Effective mass along ∇z from the ground state's density, in a monoclinic lattice with space group P2₁/c

In the infinite continuum, H = −∇² + (∇²√ρ)/√ρ has ground state √ρ, where

ρ = 1 + 0.4 C₁ − 0.7 C₂ − 0.35 C₃
C₁ = cos x
C₂ = sin x sin y
C₃ = cos y cos z

The coordinates are the phases of the reciprocal basis vectors, in which ∇² = ∂x² + 0.5∂x∂z + 0.75∂y² + 2∂z². For small k along ∇z the lowest band is φ|k|². Bound φ = m/m*, which is also a mean-field condensate's superfluid fraction at this density.

Bounds are rounded outwards (lower ones down, upper ones up). Percentages come from the printed numbers.

For periodic u, the state √ρ exp(iκ(z + u)) has energy κ²J, where J = ⟨ρ|∇(z + u)|²⟩ is a mean over the cell. The best u is exact to order κ², so φ = min J/2. Subdividing the cell proves 0.09 ≤ ρ ≤ 1.91, so φ ≥ 0.09. By Cauchy–Schwarz, any conserved current also gives a lower bound. A uniform one gives φ ≥ 1/⟨1/ρ⟩ ≥ 0.67. At fixed z, ρ averages to 1, so no u(z) improves on φ ≤ 1.

Any u has a residual r = ∇·ρ∇(z + u), and correcting it would lower J by exactly ⟨r (−∇·ρ∇)⁻¹ r⟩. Replacing ρ there by its extremes puts the minimum between J − R/0.09 and J − R/1.91, where R = ⟨r (−∇²)⁻¹ r⟩. These 13 waves are needed, with −∇²f = tf:

wave | t | mean square
f₁ = sin x | 1 | 1/2
f₂ = cos x sin y | 1.75 | 1/4
f₃ = cos y sin z | 2.75 | 1/4
f₄ = sin y | 0.75 | 1/2
f₅ = sin(x − z) cos y | 3.25 | 1/4
f₆ = sin 2x | 4 | 1/2
f₇ = sin(x + z) cos y | 4.25 | 1/4
f₈ = cos 2x sin y | 4.75 | 1/4
f₉ = cos(x − z) sin 2y | 5.5 | 1/4
f₁₀ = cos(x + z) sin 2y | 6.5 | 1/4
f₁₁ = sin 2x cos 2y | 7 | 1/4
f₁₂ = sin 2z | 8 | 1/2
f₁₃ = cos 2y sin 2z | 11 | 1/4

∇z·∇C₁ = −0.25 f₁, ∇z·∇C₂ = 0.25 f₂ and ∇z·∇C₃ = −2 f₃. So u = 0 has r = −0.1 f₁ − 0.175 f₂ + 0.7 f₃ and R = 0.1²×(1/2)/1 + 0.175²×(1/4)/1.75 + 0.7²×(1/4)/2.75 ≈ 0.05392, giving 0.700 ≤ φ ≤ 0.986. Next vary u in f₁, f₂ and f₃.

−∇·(C₁∇f₁) = f₆
−∇·(C₂∇f₁) = −f₈
−∇·(C₃∇f₁) = (3/8) f₅ + (5/8) f₇
−∇·(C₁∇f₂) = (3/8) f₄ + (11/8) f₈
−∇·(C₂∇f₂) = (1/2) f₆ − (7/8) f₁₁
−∇·(C₃∇f₂) = (9/16) f₉ + (11/16) f₁₀
−∇·(C₁∇f₃) = −(5/4) f₅ + (3/2) f₇
−∇·(C₂∇f₃) = (13/16) f₉ − (15/16) f₁₀
−∇·(C₃∇f₃) = f₁₂ + (11/8) f₁₃

With coefficients c₁, c₂ and c₃, J = 2 + 0.1 c₁ + 0.0875 c₂ − 0.35 c₃ + 0.5 c₁² + 0.4375 c₂² + 0.6875 c₃². Near its minimum, u = −0.1 f₁ − 0.1 f₂ + 0.25 f₃ has J ≈ 1.9461 and
r = 0.0125 f₃ + 0.015 f₄ + 0.111875 f₅ + 0.005 f₆ − 0.171875 f₇ + 0.125 f₈ + 0.1225 f₉ − 0.188125 f₁₀ + 0.06125 f₁₁ + 0.0875 f₁₂ + 0.1203125 f₁₃.
Then R ≈ 0.00667 (its largest parts being 26% from f₇, 20% from f₁₀ and 14% from f₅), so 0.935 ≤ φ ≤ 0.972. The best u has the symmetry of ∇z·∇ρ, and all such waves up to a cutoff give:

symmetrized waves in u | J/2 ≤ | φ ≥ | φ ≤ | width/(1 − φ) | time
4 with t ≤ 2.75 | 0.973 | 0.935 | 0.972 | 116% | 5 ms
9 with t ≤ 4.75 | 0.971 | 0.949 | 0.970 | 66% | 0.8 ms
20 with t ≤ 8 | 0.9693 | 0.9607 | 0.9689 | 26% | 0.9 ms
44 with t ≤ 13.75 | 0.9684 | 0.9664 | 0.9684 | 6.3% | 1 ms
97 with t ≤ 22.75 | 0.96816 | 0.96775 | 0.96814 | 1.2% | 7 ms
217 with t ≤ 38.75 | 0.968102 | 0.968037 | 0.968099 | 0.19% | 8 ms
478 with t ≤ 67.25 | 0.9680920 | 0.9680865 | 0.9680917 | 0.016% | 31 ms

So 1.0329599 ≤ m*/m ≤ 1.0329656. Second order in ρ − 1 gives 1 − 0.05392/2, which is provably too high, by about 16% of 1 − φ. Along ∇x, φ lies in [0.8217, 0.8218], so that direction is heavier. Along ∇y, φ lies in [0.9294, 0.9295], so that direction is heavier.

Changing the modulation gives:

ρ | second order | certified φ
1 + 0.2 C₁ − 0.35 C₂ − 0.175 C₃ | 0.9933 | [0.9930, 0.9931]
1 − 0.7 C₂ − 0.35 C₃ | 0.9755 | [0.9735, 0.9736]
1 + 0.4 C₁ − 0.35 C₃ | 0.9752 | [0.9728, 0.9729]
1 + 0.4 C₁ − 0.7 C₂ | 0.9953 | [0.9945, 0.9946]